A particle in a polyiamond of 33 triangles

▲A ▼B ▲C ▼D ▲E ·· ·· ·· ··
·· ▲F ▼G ▲H ▼I ▲J ▼K ▲L ▼M
▲N ▼O ▲P ▼Q ▲R ▼S ▲T ▼U ··
▼V ▲W ▼X ▲Y ▼Z ▲a ▼b ▲c ··
·· ▼d ▲e ▼f ·· ▼g ·· ·· ··

These equilateral triangles of side 1 are joined along their common edges. Bound the lowest eigenvalue λ₁ of the continuum −∇² with hard walls. Is the uncorrected Crouzeix–Raviart level a lower bound?

Bounds are rounded outwards (lower ones down, upper ones up), and the tabulated levels μ are rounded down. Gaps and percentages come from the printed numbers.

The area is 33√3/4, so Faber–Krahn gives λ₁ ≥ 1.271. Along the three lattice directions, chord lengths ℓ are at most (5, 4, 4) in G, H, Q, R, Z and a; (4, 4, 4) in I, J, S, T and b; (5, 4, 3) in C. Each chord costs at least π²/ℓ², |∇ψ|² is 2/3 of the three squared derivatives' sum, and no triangle, listed or not, has a smaller Σ1/ℓ² than the first, so λ₁ ≥ (2π²/3)(1/25 + 1/16 + 1/16) ≥ 1.085.

Crouzeix–Raviart functions are linear on each triangle and match only at edge midpoints. Their lowest level μ obeys μu = 16u − 4s, where s sums u over the other edges of an edge's two triangles. By Collatz–Wielandt, the largest s/u for any positive u on the 40 inner edges bounds μ from below:

edge | u | s | s/u ≤
AB | 5 | 18 | 3.600
BC | 18 | 5 + 20 + 38 = 63 | 3.500
CD | 20 | 18 + 38 + 17 = 73 | 3.650
CG | 38 | 18 + 20 + 38 + 63 = 139 | 3.658
DE | 17 | 20 + 40 = 60 | 3.530
EI | 40 | 17 + 68 + 60 = 145 | 3.625
FG | 38 | 38 + 37 + 63 = 138 | 3.632
FO | 37 | 38 + 32 + 63 = 133 | 3.595
GH | 63 | 38 + 38 + 68 + 86 = 230 | 3.651
HI | 68 | 40 + 63 + 86 + 60 = 249 | 3.662
HQ | 86 | 63 + 68 + 87 + 96 = 314 | 3.652
IJ | 60 | 40 + 68 + 41 + 70 = 219 | 3.650
JK | 41 | 60 + 70 + 20 = 150 | 3.659
JS | 70 | 60 + 41 + 88 + 67 = 256 | 3.658
KL | 20 | 41 + 11 + 19 = 71 | 3.550
LM | 11 | 20 + 19 = 39 | 3.546
LU | 19 | 20 + 11 + 37 = 68 | 3.579
NO | 32 | 37 + 16 + 63 = 116 | 3.625
NV | 16 | 32 + 26 = 58 | 3.625
OP | 63 | 37 + 32 + 87 + 73 = 229 | 3.635
PQ | 87 | 86 + 63 + 73 + 96 = 318 | 3.656
PX | 73 | 63 + 87 + 52 + 65 = 267 | 3.658
QR | 96 | 86 + 87 + 88 + 88 = 349 | 3.636
RS | 88 | 70 + 96 + 88 + 67 = 321 | 3.648
RZ | 88 | 96 + 88 + 71 + 65 = 320 | 3.637
ST | 67 | 70 + 88 + 37 + 49 = 244 | 3.642
TU | 37 | 19 + 67 + 49 = 135 | 3.649
Tb | 49 | 67 + 37 + 47 + 27 = 178 | 3.633
VW | 26 | 16 + 52 + 25 = 93 | 3.577
WX | 52 | 73 + 26 + 25 + 65 = 189 | 3.635
Wd | 25 | 26 + 52 + 11 = 89 | 3.560
XY | 65 | 73 + 52 + 71 + 42 = 238 | 3.662
YZ | 71 | 88 + 65 + 42 + 65 = 260 | 3.662
Yf | 42 | 65 + 71 + 15 = 151 | 3.596
Za | 65 | 88 + 71 + 47 + 31 = 237 | 3.647
ab | 47 | 49 + 65 + 31 + 27 = 172 | 3.660
ag | 31 | 65 + 47 = 112 | 3.613
bc | 27 | 49 + 47 = 96 | 3.556
de | 11 | 25 + 15 = 40 | 3.637
ef | 15 | 42 + 11 = 53 | 3.534

So μ ≥ 16 − 4×260/71 = 96/71, from YZ. Liu's bound 1/λ₁ ≤ 1/μ + (0.1893h)² allows for what such functions miss on triangles of side h. With h = 1 it gives λ₁ ≥ 1.289. From above, take a continuous piecewise linear ψ with these values on the lattice with h = 1/2, where dots lie on the wall:

     ·   ·   ·   ·   ·
   ·   0   2   4   4   ·
 ·   ·   ·   7   9   7   ·   ·   ·   ·   ·
       ·   8  13  14  11   7   4   1   ·
     ·   8  15  19  18  14   9   4   ·
   ·   7  14  19  20  17  12   6   ·
 ·   4  11  16  18  17  13   8   ·
   ·   6  11  13  12  10   7   3   ·
     ·   5   8   7   ·   3   ·   ·   ·
       ·   3   3   ·   ·   ·
         ·   ·   ·       ·

With Σψ² = 5605 and Σψψ′ = 15068 over neighbouring pairs, λ₁ ≤ 32(16815 − 15068)/(16815 + 15068) ≤ 1.754. On finer meshes, the same two methods give:

h | edges | μ | lower | upper | gap/upper | time
1/2 | 179 | 1.5565 | 1.535 | 1.745 | 12% | 20 ms
1/4 | 754 | 1.6044 | 1.5986 | 1.6723 | 4.4% | 40 ms
1/8 | 3092 | 1.622677 | 1.6212 | 1.6484 | 1.7% | 0.1 s
1/16 | 12520 | 1.62979 | 1.6294 | 1.6399 | 0.64% | 0.7 s (also bounding λ₂ to λ₅)

Given λ₂ ≥ 3.63 from the last mesh, Lehmann–Goerisch with 2589 quartic functions narrows this to 1.634589 ≤ λ₁ ≤ 1.634630.

At h = 1, μ ≈ 1.428. With λ₁ ≈ 1.6346, and from h = 1 to 1/16, μ/λ₁ − 1 is −13%, −4.8%, −1.8%, −0.73% and −0.29%. So μ isn't seen to exceed λ₁ on these meshes, though only Liu's term guarantees a bound. That term accounts for 22% of the slack at h = 1/2 and 7.5% at 1/16.